Delsarte–Yudin bounds for 49 particles on the sphere S² with the flat-topped repulsion exp(−r³)

N = 49 classical particles lie on the unit sphere in ℝ³, and r is the chord between two. The energy E sums exp(−r³) over all 1176 pairs, and E₀ is its minimum. Particles may coincide.

Bounds are rounded outwards (lower ones down, upper ones up). Gaps and the slack on the trial come from the printed bounds.

Write exp(−r³) as f(t), with t = x·y = 1 − r²/2. The zonal polynomials of S² are P₁ = t, P₂ = (3t² − 1)/2, P₃ = (5t³ − 3t)/2, P₄ = (35t⁴ − 30t² + 3)/8, P₅ = (63t⁵ − 70t³ + 15t)/8, … By the addition theorem, each structure factor S_k = 1 + (2/49) Σ_pairs P_k(t) is a sum of squares. For h = Σ c_k P_k,
E = 1200.5 c₀ − 24.5 h(1) + Σ_pairs (f − h) + 24.5 Σ_(k≥1) c_k S_k,
so E₀ ≥ 1200.5 c₀ − 24.5 h(1) if h ≤ f and c₁, c₂, … ≥ 0. Numerically f = 0.226 + 0.454 P₁ + 0.325 P₂ + 0.0938 P₃ − 0.0271 P₄ − 0.0398 P₅ − 0.0197 P₆ + … The negative P₄ term rules out h = f.

Linear programs find h, and interval arithmetic proves h ≤ f. The dual optimum (uncertified) gives a particle w partners at each contact point t, and its first negative S_k shows the least degree worth trying next.
degree | t (w) with w ≥ 0.01 | f(t) | lower bound | next S_k ≤ −0.002 (k ≤ 30) | seconds
1 | −0.021 (48) | 0.054 | 63 | S₂ = −23 | 0.06
2 | −1 (12), 0.305 (36) | 0.0003, 0.194 | 171.4 | S₃ = −25 | 0.06
3 | −0.798 (13.8), 0.144 (28.3), 1 (5.9) | 0.001, 0.106, 1 | 219.77 | S₆ = −3.6 | 0.04
6 | −1 (1.2), −0.752 (13.3), 0.162 (27.6), 1 (5.8) | 0.0003, 0.001, 0.114, 1 | 220.07 | S₇ = −1.5 | 0.05
8 | −0.889 (5.8), −0.689 (8.9), 0.16 (27.5), 1 (5.8) | 0.001, 0.002, 0.113, 1 | 220.20 | S₂₀ = −1.1 | 0.06
20 | −0.897 (4.7), −0.811 (1.9), −0.683 (8.1), 0.16 (27.5), 1 (5.9) | 0.001, 0.001, 0.002, 0.113, 1 | 220.20 | – | 0.09

The best of 300 descents puts the particles on 7 sites, to within r = 0.02: 2 sites holding 8, 3 sites holding 7 and 2 sites holding 6. Pairs of sites lie at t = −1.000 (×1), −0.862 (×1), −0.831 (×2), −0.755 (×2), −0.012 (×2), −0.003 (×4), 0.010 (×4), 0.263 (×2), 0.318 (×2), 0.382 (×1). Its S_k start 0.0055, 0.0086, 0.022, 17, 11, 0.92. Its verified energy gives 220.20 ≤ E₀ ≤ 222.99. Random positions average 265.38, so the correlation energy (the amount that the upper bound saves) is 42.39. Relative to the correlation energy, the gap is 377% at degree 1, 122% at 2, 7.6% at 3, 6.9% at 6, 6.6% at 8 and 6.6% at 20.

A short certificate is exactly
h = 0.20369 + 0.4105 P₁ + 0.2922 P₂ + 0.0894 P₃ + 0.0042 P₆,
with h ≤ f proved on 23 subintervals. It has h(1) = 0.99999 against f(1) = 1, so E₀ ≥ 220.03. Its slack on the trial is 2.96. From unrounded values, the S_k supply 8.8% of that, including S₂ (2.1%) and S₆ (3.2%). The table shares out the rest, assigning the trial's pairs to the nearest local minimum of f − h.
t | P₁, P₂, P₃, P₆ | f | h | pairs | share of slack
−1 | −1, 1, −1, 1 | 0.00034 | 0.00019 | 64 | 0.3%
−0.751 | −0.751, 0.346, 0.068, −0.284 | 0.00143 | 0.00136 | 217 | 2.0%
0.162 | 0.162, −0.461, −0.232, −0.154 | 0.11421 | 0.11417 | 746 | 88.8%
1 | 1, 1, 1, 1 | 1.00000 | 0.99999 | 149 | 0.1%

The same h gives E₀ ≥ 0.101845N² − 0.499995N for every N.
N | lower | trial's sites × occupancy | upper
47 | 201.47 | 2×7 + 3×6 + 3×5 | 204.53
48 | 210.65 | 2×7 + 4×6 + 2×5 | 213.78
49 | 220.03 | 2×8 + 3×7 + 2×6 | 222.99
50 | 229.61 | 2×7 + 6×6 | 232.89
51 | 239.39 | 5×7 + 1×6 + 2×5 | 242.97

Must particles come close? If all pairs have r ≥ r₀, h ≤ f is only needed there, and degree 30 gives E ≥ 220.56 for r₀ = 0.05, E ≥ 221.83 for r₀ = 0.1 and E ≥ 229.54 for r₀ = 0.2. The last exceeds the upper bound, so every ground state has a pair with r < 0.2.